Nucleation of superconductivity at a surface in a stepped magnetic field

The linearized Ginzburg–Landau operator H = −∂²/∂x² + (−i∂/∂y − A(x))² acts in the continuum half-plane, with ∂ψ/∂x = 0 at x = 0. The field B = A′ is 1 for 0 < x < 0.5, 0.5 for 0.5 < x < 2.5 and 1 for x > 2.5, and A(0) = 0. Enclose E, the bottom of the spectrum.

Bounds are rounded outwards (lower ones down, upper ones up), and the least values of G and the parabolas' minima are rounded down. Gaps come from the printed numbers.

Here A = x, ½x + 0.25 and x − 1 in turn. For ψ = e^(iky)f(x), the potential for f is (A − k)², with lowest level E(k).

From above, take f = 63 − 4x − 4x² on 0 < x < 3.5, and 0 elsewhere.
x | ∫f² | ∫f′² | ∫Af² | ∫A²f²
0 to 0.5 | 57053/30 | 56/3 | 56129/120 | 129823/840
0.5 to 2.5 | 67936/15 | 1664/3 | 12128/3 | 412504/105
2.5 to 3.5 | 4208/15 | 2368/3 | 7408/15 | 92444/105
The best k is ⟨A⟩ ≈ 0.74564, with energy 0.2030 + 0.7396 − 0.5560, so E ≤ 0.387.

At k = 0.7, for any continuous F, expanding ∫(f′ + Ff)² ≥ 0 bounds E(k) by the least of G = F′ − F² + (A − 0.7)².
x | F | G | least
0 to 0.25 | 0.08x | 0.57 − 1.4x + 0.9936x² | 0.282
0.25 to 0.5 | −0.05 + 0.28x | 0.7675 − 1.372x + 0.9216x² | 0.311
0.5 to 0.75 | −0.07 + 0.32x | 0.5176 − 0.4052x + 0.1476x² | 0.296
0.75 to 1 | −0.1 + 0.36x | 0.5525 − 0.378x + 0.1204x² | 0.294
1 to 1.25 | −0.14 + 0.4x | 0.5829 − 0.338x + 0.09x² | 0.301
1.25 to 1.5 | −0.19 + 0.44x | 0.6064 − 0.2828x + 0.0564x² | 0.309
1.5 to 1.75 | −0.19 + 0.44x | 0.6064 − 0.2828x + 0.0564x² | 0.284
1.75 to 2 | −0.26 + 0.48x | 0.6149 − 0.2004x + 0.0196x² | 0.292
2 to 2.25 | −0.34 + 0.52x | 0.6069 − 0.0964x − 0.0204x² | 0.286
2.25 to 2.5 | −0.61 + 0.64x | 0.4704 + 0.3308x − 0.1596x² | 0.299
above 2.5 | −1.26 + 0.9x | 2.2024 − 1.132x + 0.19x² | 0.516
The boundary term has the right sign, as F(0) = 0 ≥ 0, so E(0.7) ≥ 0.282, against an uncertified estimate of 0.349.

Outside −2.5 ≤ k ≤ 4, |A − k| ≥ 2.5 for 0 ≤ x ≤ 2.5. Any zero of A − k then has 2.5 magnetic lengths of uniform field on each side. Cut out with Neumann ends, that oscillator starts above 0.98|B|, and the potential is higher everywhere else, so E(k) ≥ 0.98. In between, E(k) − k² is a minimum of functions linear in k, so it's concave and lies above its chords. Fine step potentials bound E(k) at each node:
k | E(k) ≥ | parabola below E back to the last node (rounded) | its minimum
−2.5 | 9.178 | – | –
0.3 | 0.472 | k² − 0.9093k + 0.6548 | 0.472 at 0.3
0.7 | 0.348 | k² − 1.3100k + 0.7750 | 0.345 at 0.66
0.78 | 0.350 | k² − 1.4550k + 0.8765 | 0.347 at 0.728
1 | 0.391 | k² − 1.5936k + 0.9846 | 0.349 at 0.80
1.5 | 0.612 | k² − 2.0580k + 1.4490 | 0.390 at 1.03
2.4 | 0.933 | k² − 3.5433k + 3.6770 | 0.538 at 1.77
3.2 | 0.995 | k² − 5.5225k + 8.4270 | 0.802 at 2.76
4 | 0.999 | k² − 7.1950k + 13.7790 | 0.836 at 3.60
The weakest stretch, 0.3 to 0.7, gives E ≥ 0.345.

Finite elements at k = 0.724 give E ≤ 0.348455. Adding nodes where the bound is weakest, with each E(k) bounded to five places:
nodes | weakest k | lower | gap/max abs(B) | seconds
2 | 1.38 | −5.9 | 6.2 | 0.5
4 | 1.51 | 0.13 | 0.22 | 0.8
7 | 3.18 | 0.326 | 0.022 | 1
11 | 0.72 | 0.348355 | 1.0e-4 | 2
12 | 0.74 | 0.348404 | 5.1e-5 | 2
With 12 nodes, the parabolas stay above the unrounded upper bound outside [0.7, 0.78], so any minimizing k lies there.

At k = 0.724, ⟨x⟩ ≈ 1.01, ⟨(A − k)²⟩ ≈ 0.169 and E″ ≈ 1.3, and the regions hold 0.2837, 0.6847 and 0.0316 of the state (uncertified). The band dips at least 0.651 below the bulk Landau level 1. The commutator bound H ≥ B ≥ 0.5 is false here, as it omits a boundary term.